Vibrational levels v = 0 to 6 of ²⁹Si³⁷Cl

The ²Π state of ²⁹Si³⁷Cl, not rotating and with electron spin ignored, is modelled in cm⁻¹ on the whole line by

H = −2.335 d²/dx² + V, V = 29550y² − 200y³ + 2200y⁴ + 1800y⁵ + 3500y⁶, y = 1 − e⁻ˣ < 1.

Here x = 1.5(r − 2.073) for a bond length r in Å, and the reduced mass 16.244 u gives the kinetic coefficient K = 2.335. V was fitted to CCSD(T)/def2-TZVPP energies from 1.85 to 2.45 Å (rms error 0.4 cm⁻¹ about its unrounded minimum) and made to keep a single well outside that range; the rounded numbers define H.

Enclose the eigenvalues E₀ < … < E₆. Could a single Morse curve have these 7 levels? All claims are about this model, not about experiment.

Bounds, including derived ones and any figure marked "at least", are rounded outwards (lower ones down, upper ones up). Unless stated otherwise, widths and differences come from the printed numbers.

A lower bound on E₆ from a trial function needs one on E₇ first. The Morse curve M = 30000y² − 22 lies under V, since V − M ≈ 22 − 450y² − 200y³ + 2200y⁴ + 1800y⁵ + 3500y⁶ is never negative for y ≤ 1 (Sturm's theorem). Its levels, 529.3392(v + ½) − 2.335(v + ½)² − 22, are lower bounds by the min–max principle: E₀ ≥ 242.0, E₁ ≥ 766.7, E₂ ≥ 1286.7, E₃ ≥ 1802.0, E₄ ≥ 2312.7, E₅ ≥ 2818.7, E₆ ≥ 3320.0 and E₇ ≥ 3816.7.

As trial functions take φ_v = exp(−(112.49 − v)x − 113e⁻ˣ) L_v^(224.98 − 2v)(226e⁻ˣ), with L a Laguerre polynomial. They are the eigenfunctions of a Morse curve close to 29816(y − 8.85×10⁻⁵)², and their mean energies ε and variances σ² are rational. Kato's inequalities, ε − σ²/(β − ε) ≤ E_v ≤ ε + σ²/(ε − α) for E_(v−1) ≤ α < ε < β ≤ E_(v+1), pass each level's best bound so far to its neighbour. Going down, the first step is 3328.42876 − 22.526/(3816.7 − 3328.42876) for E₆. Going up from E₀ ≤ 262.2247, the first step is 783.41532 + 3.331/521.19062 for E₁.

v | ε | σ² | lower | upper
0 | 262.22460 | 1.707 | 262.2213 | 262.2247
1 | 783.41532 | 3.331 | 783.4088 | 783.4218
2 | 1300.48073 | 5.7505 | 1300.4695 | 1300.4919
3 | 1813.46887 | 7.2386 | 1813.4546 | 1813.4830
4 | 2322.42636 | 8.0488 | 2322.4104 | 2322.4422
5 | 2827.39839 | 11.084 | 2827.3762 | 2827.4204
6 | 3328.42876 | 22.526 | 3328.3826 | 3328.4738

Lehmann's method uses all functions at once: if (H − λ)(H − 3816.7) is negative on a j-dimensional space, at least j levels lie between λ and 3816.7, and as at most 7 lie below that, E_(7−j) > λ. Take exp(−(106.49 + k)x − 113e⁻ˣ) for k = 0, …, N − 1, which span φ₀ to φ₆ at N = 7. With Ritz values from above, the widths for some of the levels, in parts per million of the fundamental (521.2 cm⁻¹), are as follows. The first row is the table above, and the others are taken before rounding. Only the first row's time includes optimizing the exponents.

functions | E₀ | E₁ | E₃ | E₄ | E₅ | E₆ | time
one each | 6.5 | 25 | 54 | 61 | 85 | 170 | 700 ms
N = 7 | <0.001 | 0.0081 | 1.5 | 6.0 | 17 | 82 | 9 ms
N = 11 | <0.001 | <0.001 | <0.001 | 0.0012 | 0.022 | 6.4 | 10 ms
N = 15 | <0.001 | <0.001 | <0.001 | <0.001 | <0.001 | <0.001 | 10 ms

For v = 4, ε is provably below E_v (by 0.00061), so the mean alone would have been a false upper bound. The best of these enclosures for ²⁹Si³⁷Cl, rounded outwards, are:

v | E_v | E_v − 2E_(v−1) + E_(v−2)
0 | [262.22299, 262.22300] | –
1 | [783.41224, 783.41225] | –
2 | [1300.47868, 1300.47869] | [−4.12283, −4.12279]
3 | [1813.46881, 1813.46882] | [−4.07633, −4.07629]
4 | [2322.42697, 2322.42698] | [−4.03199, −4.03195]
5 | [2827.39537, 2827.39538] | [−3.98978, −3.98974]
6 | [3328.41410, 3328.41411] | [−3.94969, −3.94965]

A Morse spectrum has equal second differences, so these levels are not one. Extrapolating it from the lowest three gives 15E₂ − 24E₁ + 10E₀ for v = 6. That lies in [3327.51610, 3327.51659], and is too low by at least 0.89 cm⁻¹.

Gaps and ratios use the printed bounds unless stated. Intermediate decimals and uncertified values are each rounded from full precision.